An organic radical with 14 nuclei, in a field

An electron spin 1/2 has H = 100 Sᶻ + Σ A S·I (model values, MHz) with 4 × ¹H (I = 1/2, A = 40), 4 × ¹³C (I = 1/2, A = 12), 2 × ¹H (I = 1/2, A = 10) and 4 × ¹⁴N (I = 1, A = 2). Bound the lowest energy E at M = Sᶻ + Σ Iᶻ = −13/2, 1/2 and 13/2.

Bounds are rounded outwards (lower ones down, upper ones up), and the pieces' minima and the coefficients in Hψ/ψ are rounded down. Gains and percentages come from the printed bounds.

A star of bonds has no sign problem, so by Perron–Frobenius each group's total spin K is maximal in the lowest state, K = (2, 2, 1, 4). Give each a piece A S·K + βSᶻ − μm, with m = Sᶻ + Kᶻ. These sum to H − μM if Σβ = 100 + 3μ, and then E ≥ μM + the sum of their minima. Their lower Breit–Rabi levels are −A/4 − μm − ½√(A²(K+½)² + 2Aβm + β²), or AK/2 ± β/2 − μm in the stretched states m = ±(K+½). With μ = 0, β = (63, 19, 16, 2) gives E ≥ −83.364 − 25.052 − 15.159 − 5.816 = −129.391 at every M.

Barta's bound is E ≥ min Hψ/ψ for any ψ > 0, with the off-diagonal elements made negative. View a group as 2K qubits with n up, and take ψ = Π zⁿ. To the diagonal energy, flip-flops add −Σ|A|z(2K − n)/2 with the electron up, and −Σ|A|n/(2z) with it down.

M = −13/2. The basis state Sᶻ = −1/2, Kᶻ = (1, −2, −1, −4) gives E ≤ −(100 + 40×1 − 12×2 − 10×1 − 2×4)/2 = −49. With μ = −10 the minima are:
  A = 40, β = 46, at m = −1/2: −10 − 5 − ½√(100² − 1840 + 46²) ≥ −65.686
  A = 12, β = 19, at m = −3/2: −3 − 15 − ½√(30² − 684 + 19²) ≥ −30.011
  A = 10, β = 6, at m = −1/2: −2.5 − 5 − ½√(15² − 60 + 6²) ≥ −14.589
  A = 2, β = −1, at m = −9/2 (stretched): 4 + 0.5 − 45 ≥ −40.500
So E ≥ −65.686 − 30.011 − 14.589 − 40.500 + 65 = −85.786. With z = (1.1, 0.19, 0.15, 0.027), Hψ/ψ is at least:
  electron up, Σn = 2: −105.276 + 42n₁ + 7.14n₂ + 5.75n₃ + 1.027n₄, least at (0, 0, 0, 2): −103.222
  electron down, Σn = 3: 11 − 38.182n₁ − 37.579n₂ − 38.334n₃ − 38.038n₄, least at (1, 0, 2, 0): −103.85
So E ≥ −103.85 by Barta. Diagonalizing 29 states certifies [−76.218, −76.217], with ⟨Kᶻ⟩ ≈ (0.38, −1.73, −0.91, −3.99).

M = 1/2. The basis state Sᶻ = −1/2, Kᶻ = (2, 2, 1, −4) gives E ≤ −(100 + 40×2 + 12×2 + 10×1 − 2×4)/2 = −103. With μ = −3 the minima are:
  A = 40, β = 46, at m = 3/2: −10 + 4.5 − ½√(100² + 5520 + 46²) ≥ −71.901
  A = 12, β = 22, at m = 3/2: −3 + 4.5 − ½√(30² + 792 + 22²) ≥ −21.824
  A = 10, β = 14, at m = 1/2: −2.5 + 1.5 − ½√(15² + 140 + 14²) ≥ −12.843
  A = 2, β = 9, at m = −9/2 (stretched): 4 − 4.5 − 13.5 ≥ −14.000
So E ≥ −71.901 − 21.824 − 12.843 − 14.000 − 1.5 = −122.068. With z = (1.6, 1.6, 2.1, 1), Hψ/ψ is at least:
  electron up, Σn = 9: −206.4 + 52n₁ + 15.6n₂ + 15.5n₃ + 2n₄, least at (0, 0, 1, 8): −174.9
  electron down, Σn = 10: 11 − 32.5n₁ − 9.75n₂ − 7.381n₃ − 2n₄, least at (4, 4, 2, 0): −172.762
So E ≥ −174.9 by Barta. Diagonalizing 144 states certifies [−112.1805, −112.1804], with ⟨Kᶻ⟩ ≈ (1.95, 1.99, 1.00, −3.99).

M = 13/2. The basis state Sᶻ = −1/2, Kᶻ = (2, 2, 1, 2) gives E ≤ −(100 + 40×2 + 12×2 + 10×1 + 2×2)/2 = −109. With μ = −0.6 the minima are:
  A = 40, β = 56, at m = 3/2: −10 + 0.9 − ½√(100² + 6720 + 56²) ≥ −79.556
  A = 12, β = 17.2, at m = 3/2: −3 + 0.9 − ½√(30² + 619.2 + 17.2²) ≥ −23.402
  A = 10, β = 16, at m = 1/2: −2.5 + 0.3 − ½√(15² + 160 + 16²) ≥ −14.859
  A = 2, β = 9, at m = 3/2: −0.5 + 0.9 − ½√(9² + 54 + 9²) ≥ −6.949
So E ≥ −79.556 − 23.402 − 14.859 − 6.949 − 3.9 = −128.666. With z = (3.14, 12.8, 15.5, 81.7), Hψ/ψ is at least:
  electron up, Σn = 15: −1378 + 82.8n₁ + 82.8n₂ + 82.5n₃ + 82.7n₄, least at (4, 1, 2, 8): −137.4
  electron down, Σn = 16: 11 − 26.37n₁ − 6.469n₂ − 5.323n₃ − 1.013n₄, least at (4, 4, 2, 6): −137.08
So E ≥ −137.4 by Barta. Diagonalizing 29 states certifies [−117.7751, −117.7750], with ⟨Kᶻ⟩ ≈ (1.96, 1.99, 0.99, 2.02).

Each bound's distance from the upper end of E's enclosure, relative to that end's gain below the basis state. The last two bounds optimize a log ψ that is quadratic in the n's:
M | gain | pieces | Barta | quadratic, lower | quadratic, upper
−13/2 | 27.217 | 35% | 102% | −76.274 (0.21%) | −76.214 (0.011%)
1/2 | 9.1804 | 108% | 683% | −113.52 (15%) | −112.1801 (<0.01%)
13/2 | 8.775 | 124% | 224% | −118.21 (5.0%) | −117.7744 (<0.01%)